Moment hierarchy for the spin-1/2 Heisenberg model on the stacked maple-leaf lattice, J = (0.8, 0.8, 0.4, 1)

Spins 1/2 sit on the infinite stacked maple-leaf lattice (identical layers directly above each other). Its 3D cell has six sites (A1 to A6), and A4(0,−1,0) is A4 shifted by (0,−1,0) cells. Each cell's 21 bonds form four symmetry classes:
class 1, J₁ = 0.8: A1–A2, A1–A5, A2–A5, A3–A4, A3–A6, A4–A6 (in a layer, making triangles)
class 2, J₂ = 0.8: A1–A4(0,−1,0), A2–A6, A3–A5(−1,0,0) (in a layer, making dimers)
class 3, J₃ = 0.4: A1–A3(1,0,0), A1–A6(0,−1,0), A2–A3, A2–A4(0,−1,0), A4–A5(−1,0,0), A5–A6 (in a layer, making hexagons)
class 4, J₄ = 1: A1–A1(0,0,1), A2–A2(0,0,1), A3–A3(0,0,1), A4–A4(0,0,1), A5–A5(0,0,1), A6–A6(0,0,1) (between layers, making chains)
H = Σ J Sᵢ·Sⱼ counts each bond once, with ħ = 1. Bound the ground-state energy per site, e.

Bounds and proved ranges are rounded outwards (lower ends down, upper ends up), and a tiny safety margin can shift even round values. Gaps and percentages come from the printed numbers.

Let c₁, c₂, c₃, c₄ be the means of ⟨S·S⟩ over each class. Then e = 0.8 c₁ + 0.4 c₂ + 0.4 c₃ + c₄. Squares give a first bound. Their four-spin terms cancel by S×S = iS, and an unbonded pair is given its extreme S·S.
Let S be A1's spin, and L₁ the sum over A2, A5, L₂ the spin of A4(0,−1,0), L₃ the sum over A3(1,0,0), A6(0,−1,0) and L₄ the sum over A1(0,0,1), A1(0,0,−1). For U = −2.9 S − 0.3 L₁ − 0.4 L₂ − 0.1 L₃ − 0.5 L₄ + iS×(0.7 L₁ + 0.7 L₂ + 0.3 L₃ + L₄) and V = 1.4 + S·(0.7 L₁ + 0.7 L₂ + 0.3 L₃ + L₄),
  0 ≤ U†·U + V² = 8.2675 + 6.85 S·L₁ + 7.29 S·L₂ + 3.01 S·L₃ + 9.5 S·L₄ + 0.4575 L₁² + 0.975 L₁·L₂ + 0.375 L₁·L₃ + 1.35 L₁·L₄ + 0.5275 L₂² + 0.395 L₂·L₃ + 1.45 L₂·L₄ + 0.0775 L₃² + 0.55 L₃·L₄ + L₄².
On average S·L₁ = 2c₁, S·L₂ = c₂, S·L₃ = 2c₃, S·L₄ = 2c₄, L₁² = 1.5 + 2c₁, L₁·L₂ ≤ 0.25 + c₃, L₁·L₃ ≤ 0.75 + c₂, L₁·L₄ ≤ 1, L₂² = 0.75, L₂·L₃ ≤ 0.25 + c₁, L₂·L₄ ≤ 0.5, L₃² ≤ 2, L₃·L₄ ≤ 1 and L₄² ≤ 2, so 15.01 c₁ + 7.665 c₂ + 6.995 c₃ + 19c₄ ≥ −14.753125.
Multiplying by 1/19 gives e ≥ −0.77649 + R, with the remainder R = 0.01 c₁ − 0.00343 c₂ + 0.03185 c₃ (rounded away from zero). Since c₁ ≥ −3/4, c₂ ≤ 1/4 and c₃ ≥ −3/4, R ≥ −0.03225. So e ≥ −0.8088.

Any state bounds e from above. These repeat a unit along the given cell vectors, perhaps with commuting or disjoint gates on top, so that interval arithmetic can evaluate them on the infinite lattice.
optimized unit | repeated by | e ≤
24 unentangled spins | (1,2,0) (1,0,1) (0,0,2) | −0.4436
24 spins with 84 commuting gates exp(−iθSᶻSᶻ), one a bond, in local axes | (1,2,0) (1,0,1) (0,0,2) | −0.5671
two 12-site clusters | (1,1,−2) (1,0,1) (0,1,1) | −0.5378
one 16-site and one 8-site cluster joined by five 4-site and two 2-site gates | (1,2,0) (1,0,1) (0,0,2) | −0.5806

The matrix ⟨P†Q⟩ over any list of operators is positive semidefinite in every state. A ground state averaged over symmetries keeps its energy, so entries can be equated under translations and 12 point operations, and many vanish or coincide by spin symmetries and time reversal. Optimizing over the remaining entries, or moments, is a semidefinite program, whose dual certificate is verified in interval arithmetic. The list is centred on A1, with 1 included, and reach is the sum of an operator's sites' distances from the centre, in bonds. For example, with A1, A2, A4(0,−1,0) as sites 0 to 2, the matrix's real part, summed over components, includes
P \ Q | S₀ | S₁ | S₂ | iS₀×S₁ | iS₀×S₂
S₀ | 3/4 | c₁ | c₂ | −c₁ | −c₂
S₁ | c₁ | 3/4 | c₃ | c₁ | 0
S₂ | c₂ | c₃ | 3/4 | 0 | c₂
iS₀×S₁ | −c₁ | c₁ | 0 | 3/8 − (1/2)c₁ | (1/2)c₃
iS₀×S₂ | −c₂ | 0 | c₂ | (1/2)c₃ | 3/8 − (1/2)c₂

rung | operators added (how many) | moments | e ≥ | relative gap to −0.5806 | uncertified c₁, c₂, c₃, c₄ | seconds
1 | Sᵢ to reach 1 (8) | 13 | −1.3501 | 133% | −0.38, −0.38, −0.37, −0.75 | <0.1
2 | Sᵢ to reach 2 (29) | 60 | −1.3501 | 133% | −0.38, −0.38, −0.38, −0.75 | <0.1
3 | Sᵢ·Sⱼ on bonds to reach 3 (45) | 270 | −0.9300 | 60% | −0.24, −0.25, −0.22, −0.55 | <0.1
4 | Sᵢ×Sⱼ on bonds to reach 2 (11) | 298 | −0.6969 | 20% | −0.19, −0.23, −0.10, −0.41 | <0.1
5 | rank-2 SᵢSⱼ on bonds to reach 2 (11) | 298 | −0.6969 | 20% | −0.19, −0.23, −0.10, −0.41 | <0.1
6 | products of spins two steps apart to reach 2 (114) | 1238 | −0.6762 | 16% | −0.18, −0.23, −0.09, −0.40 | 1
7 | three-spin products to reach 2 (84) | 1238 | −0.6720 | 16% | −0.17, −0.22, −0.10, −0.41 | 2
8 | Sᵢ·Sⱼ on bonds to reach 4 (59); Sᵢ×Sⱼ on bonds to reach 4 (59); rank-2 SᵢSⱼ on bonds to reach 4 (59); three-spin products to reach 3 (232) | 3535 | −0.6502 | 12% | −0.17, −0.21, −0.10, −0.40 | 24
Rank 2 is the symmetric traceless part of the tensor product, and pairs two steps apart get all three products. Three-spin products live on connected triples, as Sᵢ(Sⱼ·Sₖ) and Sᵢ·(Sⱼ×Sₖ). The levels of a two-arm star require 2c₄ ≥ −1, but rungs 1, 2 and 3 have −1.50, −1.50 and −1.10. Rung 4 has −0.82.

Starting from rung 7's −0.6720, each group of operators is either dropped or extended by one shell, and the extensions' gains were used to choose rung 8:
operators | e ≥ if dropped | next reach (how many) | moments | e ≥ if extended
Sᵢ | −0.6724 | 3 (74) | 2548 | −0.6594
Sᵢ·Sⱼ on bonds | −0.6753 | 4 (59) | 1468 | −0.6716
Sᵢ×Sⱼ on bonds | −0.6721 | 3 (45) | 2160 | −0.6579
rank-2 SᵢSⱼ on bonds | −0.6720 | 3 (45) | 2160 | −0.6720
products of spins two steps apart | −0.6887 | 3 (198) | 2316 | −0.6685
three-spin products | −0.6762 | 3 (232) | 2851 | −0.6549
Dropping products of spins two steps apart costs most, 0.0167 or 18% of that rung's gap. Of the extensions that were run, that of three-spin products gains most, 0.0171 or 19% of that rung's gap. Adding Sᵢ·Sⱼ on bonds gained 0.4201 at first, but only 0.0033 of that is lost by dropping them now.

Rung 8 raises the −0.8088 worked out above to −0.6502, with a separate certificate that isn't printed. So −0.6502 ≤ e ≤ −0.5806, which is 0.1370 to 0.2066 below the unentangled state's −0.4436. Diagonalizing 18 sites with periods (1,1,−1) (1,0,1) (0,1,1) gives an uncertified −0.5023, which the upper bound rules out for the infinite lattice. Minimizing and maximizing a mean under rung 7 and e ≤ −0.5806 bounds it too.
symmetry-averaged mean | rung 8, uncertified | best trial state | proved range
c₁ | −0.166 | −0.148 | −0.249 to 0.038
c₂ | −0.208 | −0.181 | −0.552 to 0.153
c₃ | −0.097 | −0.059 | not run
c₄ | −0.395 | −0.367 | −0.478 to −0.231
S·S on A1–A2(0,0,1) (2 steps) | 0.116 | not run | −0.068 to 0.152
S·S on A1–A3(1,0,1) (2 steps) | 0.083 | not run | −0.210 to 0.242
S·S on A1–A4(1,−1,0) (3 steps) | −0.060 | not run | ≥ −0.741
S·S on A1–A6(0,0,1) (3 steps) | −0.188 | not run | not run
S·S on A1–A4(1,−1,1) (4 steps) | 0.056 | not run | not run

At other values of J₂, rung 7 and a state with commuting gates, its repeating unit and angles chosen afresh for each row, give these bounds, beside the rung's uncertified means:
J₂ | e ≥ | e ≤ | relative gap | c₁ | c₂ | c₃ | c₄ | S·S on A1–A2(0,0,1)
0.2 | −0.6409 | −0.5532 | 16% | −0.18 | 0.01 | −0.21 | −0.41 | 0.12
0.4 | −0.6436 | −0.5504 | 17% | −0.18 | −0.07 | −0.18 | −0.42 | 0.12
0.6 | −0.6540 | −0.5543 | 18% | −0.18 | −0.14 | −0.14 | −0.41 | 0.12
1 | −0.6970 | −0.5886 | 18% | −0.17 | −0.28 | −0.07 | −0.40 | 0.12
1.2 | −0.7286 | −0.6176 | 18% | −0.16 | −0.35 | −0.03 | −0.38 | 0.12
1.6 | −0.8102 | −0.6937 | 17% | −0.14 | −0.46 | 0.02 | −0.34 | 0.10